Testing a local energy with a kink for a quadratic-plus-cubic potential on the line

A particle on the line has H = −d²/dx² + V with V = 4|x|³ − x² (ħ²/2m = 1). E₀ is its lowest energy. It is claimed that ξ = exp(|x| − 29x²/20) has Hξ/ξ ≥ C = 19/10 for x ≠ 0, and hence that E₀ ≥ C. Check the argument and its conclusion.

Bounds are rounded outwards (lower ones down, upper ones up). Gaps and percentages come from the rounded numbers as printed.

The ground state has no node, so work among even states. By symmetry all formulas are written for x > 0.

With W = −ξ′/ξ = 29x/10 − 1 and U = V + W′ − W²,
  W′ = 29/10 and W² = 841x²/100 − 29x/5 + 1
  U = 4x³ − 941x²/100 + 29x/5 + 19/10
  U − 19/10 = 4x³ − 941x²/100 + 29x/5 = 4x(x − 6/5)² + 19x²/100 + x/25 ≥ 0
so the premise is right. But W jumps from 1 to −1 at the origin, which adds −2δ(x) to U. The argument proves only H + 2δ(x) ≥ 19/10.

The state ψ = e^(−a²x²/2) has ⟨xⁿ⁺²⟩/⟨xⁿ⟩ = (n + 1)/(2a²) and ⟨x⟩ = 1/(√π·a), and kinetic energy a²/2. So ⟨H⟩ = a²/2 + 4/(√π·a³) − 1/(2a²), which has a minimum near a = 1.40, and a = 4/3 gives E₀ ≤ 8/9 + 27/(16√π) − 9/32 < 1.56. That is less than C, so the conclusion is false.

A valid lower bound. For real W(x), integrating ‖ψ′ + Wψ‖² by parts gives H = A†A + U, with A = d/dx + W and U = V + W′ − W² (W(0) = 0 leaves no boundary term). As A†A ≥ 0, E₀ ≥ inf U, and a number lies under U if the difference can be written with no negative term. With W = ax, U = 4x³ − (a² + 1)x² + a, and inf U is largest near a = 1.55. For W = 3x/2,
  W′ = 3/2 and W² = 9x²/4
  U = 4x³ − 13x²/4 + 3/2
  U − 7/6 = 4x³ − 13x²/4 + 1/3 = 4x(x − 1/2)² + (3/4)(x − 2/3)² ≥ 0
so E₀ ≥ 7/6 > 1.16.

So 1.16 ≤ E₀ ≤ 1.56, a gap of 26% of the zero-point energy (1.54). Numerically (uncertified) E₀ ≈ 1.534. On the same scale the lower bound misses it by 24%, and the upper by 1.7%. C = 1.9 lies above the numerical E₀ by 24% of that scale.